A quadrilateral in the magnetic field B = 1.2

The vertices are (0, 0), (5, 2), (6, 5) and (0, 5). Bound the lowest eigenvalue λ₁ of the continuum (−i∇ − A)², with curl A = B and hard walls.

Bounds, including that on |A|, are rounded outwards (lower ones down, upper ones up). Percentages come from the printed bounds.

The flux is 1.2×21.5/2π = 4.11 quanta. Take A = B(0.1x − 0.6y + 1.6, 0.4x − 0.1y − 0.4).

corner | A/B | squared
(0, 0) | (1.6, −0.4) | 2.72
(5, 2) | (0.9, 1.4) | 2.77
(6, 5) | (−0.8, 1.5) | 2.89
(0, 5) | (−1.4, −0.9) | 2.77

So |A| ≤ 1.7B, and by the triangle inequality no √λₙ moves faster than 1.7 per unit of B. If the bound so carried for level n exceeds Ritz value n − 1, Lehmann–Goerisch restores tight lower bounds below n. Each step thus spends at least one level. At B = 0, where Lehmann–Goerisch starts the chain from Liu's bound on a higher level, 1.0108 ≤ λ₁ ≤ 1.0109. Each row carries one bound to the next field, checks it against the Ritz value below it, and encloses λ₁ there.

at the old B | new B | carried bound | Ritz | λ₁
λ₃₁ ≥ 21.74 | 0.01 | (√21.74 − 0.017)² ≥ 21.58 | λ₃₀ ≤ 21.28 | 1.010 to 1.011
λ₂₉ ≥ 20.34 | 0.03 | (√20.34 − 0.034)² ≥ 20.03 | λ₂₈ ≤ 19.64 | 1.011 to 1.012
λ₂₆ ≥ 18.74 | 0.04 | (√18.74 − 0.017)² ≥ 18.59 | λ₂₅ ≤ 18.12 | 1.011 to 1.012
λ₂₅ ≥ 17.91 | 0.05 | (√17.91 − 0.017)² ≥ 17.76 | λ₂₄ ≤ 17.44 | 1.011 to 1.012
λ₂₄ ≥ 17.21 | 0.06 | (√17.21 − 0.017)² ≥ 17.06 | λ₂₃ ≤ 16.77 | 1.012 to 1.013
λ₂₃ ≥ 16.57 | 0.08 | (√16.57 − 0.034)² ≥ 16.29 | λ₂₂ ≤ 15.92 | 1.012 to 1.013
λ₂₂ ≥ 15.80 | 0.09 | (√15.80 − 0.017)² ≥ 15.66 | λ₂₁ ≤ 15.39 | 1.013 to 1.014
λ₂₁ ≥ 15.27 | 0.12 | (√15.27 − 0.051)² ≥ 14.87 | λ₂₀ ≤ 14.78 | 1.015 to 1.016
λ₂₀ ≥ 14.63 | 0.16 | (√14.63 − 0.068)² ≥ 14.11 | λ₁₉ ≤ 13.97 | 1.018 to 1.019
λ₁₉ ≥ 13.91 | 0.19 | (√13.91 − 0.051)² ≥ 13.53 | λ₁₈ ≤ 13.31 | 1.022 to 1.023
λ₁₈ ≥ 13.24 | 0.22 | (√13.24 − 0.051)² ≥ 12.87 | λ₁₇ ≤ 12.77 | 1.025 to 1.026
λ₁₇ ≥ 12.68 | 0.25 | (√12.68 − 0.051)² ≥ 12.31 | λ₁₆ ≤ 12.25 | 1.030 to 1.031
λ₁₆ ≥ 12.13 | 0.29 | (√12.13 − 0.068)² ≥ 11.66 | λ₁₅ ≤ 11.58 | 1.037 to 1.038
λ₁₅ ≥ 11.51 | 0.38 | (√11.51 − 0.153)² ≥ 10.49 | λ₁₄ ≤ 10.40 | 1.055 to 1.056
λ₁₄ ≥ 10.36 | 0.42 | (√10.36 − 0.068)² ≥ 9.926 | λ₁₃ ≤ 9.810 | 1.065 to 1.066
λ₁₃ ≥ 9.784 | 0.44 | (√9.784 − 0.034)² ≥ 9.572 | λ₁₂ ≤ 9.488 | 1.070 to 1.071
λ₁₂ ≥ 9.461 | 0.48 | (√9.461 − 0.068)² ≥ 9.047 | λ₁₁ ≤ 8.921 | 1.081 to 1.082
λ₁₁ ≥ 8.905 | 0.58 | (√8.905 − 0.17)² ≥ 7.919 | λ₁₀ ≤ 7.823 | 1.114 to 1.115
λ₁₀ ≥ 7.815 | 0.64 | (√7.815 − 0.102)² ≥ 7.255 | λ₉ ≤ 7.210 | 1.136 to 1.137
λ₉ ≥ 7.177 | 0.7 | (√7.177 − 0.102)² ≥ 6.640 | λ₈ ≤ 6.598 | 1.160 to 1.161
λ₈ ≥ 6.586 | 0.77 | (√6.586 − 0.119)² ≥ 5.989 | λ₇ ≤ 5.888 | 1.190 to 1.191
λ₇ ≥ 5.884 | 0.87 | (√5.884 − 0.17)² ≥ 5.088 | λ₆ ≤ 5.059 | 1.238 to 1.239
λ₆ ≥ 5.042 | 0.96 | (√5.042 − 0.153)² ≥ 4.378 | λ₅ ≤ 4.318 | 1.286 to 1.287
λ₅ ≥ 4.315 | 1.03 | (√4.315 − 0.119)² ≥ 3.834 | λ₄ ≤ 3.770 | 1.325 to 1.326
λ₄ ≥ 3.767 | 1.2 | (√3.767 − 0.289)² ≥ 2.728 | λ₃ ≤ 2.711 | 1.43139 to 1.43141

After 25 steps with 616 quintic functions (7.2 s), 1.43139 ≤ λ₁ ≤ 1.43141, a width of 0.0048% of the magnetic shift, which is about 1.43141 − 1.0108 = 0.42061. Also 1.934 ≤ λ₂ ≤ 1.935 and 2.706 ≤ λ₃ ≤ 2.711. The Landau bound λ₁ ≥ B reaches 84% of λ₁, and the diamagnetic bound, which is the field-free 1.0108, reaches 71%. Uncertified, the field-free state has the position covariance C ≈ [0.907, 0.126; 0.126, 0.536], so its shift B² det C/tr C ≈ 0.469 in the best linear gauge is 1.12 times the true one.